Bottom of the lowest band, from local energies, in a hexagonal lattice with space group P6̄m2

A particle in the infinite continuum has H = −∇² + V, where

V = −0.2 C₁ − 0.3 C₂
C₁ = [cos x + cos y + cos(x − y)] cos z
C₂ = [sin x − sin y − sin(x − y)] cos z

The coordinates are the phases bᵢ·r of the cell's reciprocal basis, so ∇² = ∂x² + ∂x∂y + ∂y² + 0.5∂z², with energies in units of ħ²b₁²/2m. Reciprocal vectors G = (h, j, l) have integer entries, and |G|² = h² + hj + j² + 0.5l². Bound the least energy E₀, which is measured from V's mean.

Bounds are rounded outwards (lower ones down, upper ones up). Percentages come from the printed numbers.

Term by term V ≥ −(0.2×3 + 0.3×3) = −1.5, and subdividing the cell proves V ≥ v = −1.08. To improve on E₀ ≥ −1.08, write H = (∇ + ∇S)†·(∇ + ∇S) + ε, with S real and periodic. Here ε = V + ∇²S − |∇S|² is the local energy of exp(−S). The first term is nonnegative and annihilates exp(−S), so min ε ≤ E₀ ≤ max ε (Barta).

Build S from C₁ and C₂. Each symmetrized wave C below has −∇²C = tC, so its coefficient in ∇Cᵢ·∇Cⱼ is that in CᵢCⱼ times (tᵢ + tⱼ − t)/2.

wave | t | size at most
C₁ | 1.5 | 3
C₂ | 1.5 | 3
C₃ = cos x + cos y + cos(x − y) | 1 | 3
C₄ = sin x − sin y − sin(x − y) | 1 | 3
C₅ = cos 2z | 2 | 1
C₆ = cos(2x − y) + cos(x − 2y) + cos(x + y) | 3 | 3
C₇ = [cos x + cos y + cos(x − y)] cos 2z | 3 | 3
C₈ = [sin x − sin y − sin(x − y)] cos 2z | 3 | 3
C₉ = cos 2x + cos 2y + cos(2x − 2y) | 4 | 3
C₁₀ = sin 2x − sin 2y − sin(2x − 2y) | 4 | 3
C₁₁ = [cos(2x − y) + cos(x − 2y) + cos(x + y)] cos 2z | 5 | 3
C₁₂ = [cos 2x + cos 2y + cos(2x − 2y)] cos 2z | 6 | 3
C₁₃ = [sin 2x − sin 2y − sin(2x − 2y)] cos 2z | 6 | 3

C₁² = 3/4 + (1/2) C₃ + (3/4) C₅ + (1/2) C₆ + (1/2) C₇ + (1/4) C₉ + (1/2) C₁₁ + (1/4) C₁₂, so |∇C₁|² = 9/8 + (1/2) C₃ + (3/8) C₅ − (1/8) C₉ − (1/2) C₁₁ − (3/8) C₁₂
C₁C₂ = −(1/2) C₄ − (1/2) C₈ + (1/4) C₁₀ + (1/4) C₁₃, so ∇C₁·∇C₂ = −(1/2) C₄ − (1/8) C₁₀ − (3/8) C₁₃
C₂² = 3/4 − (1/2) C₃ + (3/4) C₅ + (1/2) C₆ − (1/2) C₇ − (1/4) C₉ + (1/2) C₁₁ − (1/4) C₁₂, so |∇C₂|² = 9/8 − (1/2) C₃ + (3/8) C₅ + (1/8) C₉ − (1/2) C₁₁ + (3/8) C₁₂

For S = s₁C₁ + s₂C₂, ε has mean −1.125 s₁² − 1.125 s₂², and its terms include C₁ times −0.2 − 1.5 s₁ and C₂ times −0.3 − 1.5 s₂.

The coefficients −2/15 and −0.2 would make ∇²S cancel V. Tuned for a term-by-term estimate, S = −0.13 C₁ − 0.2 C₂ gives
ε = −0.0640125 − 0.005 C₁ + 0.01155 C₃ + 0.026 C₄ − 0.0213375 C₅ − 0.0028875 C₉ + 0.0065 C₁₀ + 0.02845 C₁₁ − 0.0086625 C₁₂ + 0.0195 C₁₃.
The waves add up to at most 0.34699 in size, so E₀ ≥ −0.4111.

Tuned for the true minimum, S = −0.091 C₁ − 0.19 C₂ gives
ε = −0.049928625 − 0.0635 C₁ − 0.015 C₂ + 0.0139095 C₃ + 0.01729 C₄ − 0.016642875 C₅ − 0.003477375 C₉ + 0.0043225 C₁₀ + 0.0221905 C₁₁ − 0.010432125 C₁₂ + 0.0129675 C₁₃.
At (0, π, π), ε ≈ −0.2079, and subdivision proves −0.2213 ≤ ε ≤ 0.191 everywhere.

Since min ε is concave in S, it can be maximized numerically, and then proved by subdivision. The listed waves join S in order of their terms' sizes in the last ε above. The shortfall is measured from the upper end of −0.06865 ≤ E₀ ≤ −0.06864, which Ritz's method and a Schur complement give in 804 fully symmetric functions (the ground state is positive, so it has that symmetry).

waves in S | rounded coefficients of C₁, C₂ | E₀ ≥ | relative shortfall | time
C₁ and C₂ | −0.091, −0.19 | −0.2213 | 222% | 37 ms
+ C₄, C₁₁ | −0.13, −0.20 | −0.1419 | 107% | 0.2 s
+ C₃, C₁₂, C₁₃ | −0.13, −0.20 | −0.1198 | 75% | 0.5 s
+ C₅, C₆, C₇, C₈, C₉, C₁₀ | −0.13, −0.20 | −0.0947 | 38% | 1.9 s
+ 13 more from the previous row's ε | −0.13, −0.20 | −0.0756 | 10% | 0.8 s

Add one wave to C₁ and C₂ and optimize again, for six of the eleven others. C₃ with a rounded coefficient of 0.021 gives E₀ ≥ −0.1917 (removing 19% of the shortfall), C₄ with 0.017 gives −0.1856 (23%), C₅ with 0.010 gives −0.2038 (11%), C₁₁ with 0.0069 gives −0.1492 (47%), C₁₂ with −0.0036 gives −0.1933 (18%) and C₁₃ with 0.0056 gives −0.1482 (48%).

Second-order perturbation theory gives −0.2²×(3/4)/1.5 − 0.3²×(3/4)/1.5 ≈ −0.06500, which is provably too high, by about 5.3% of |E₀|.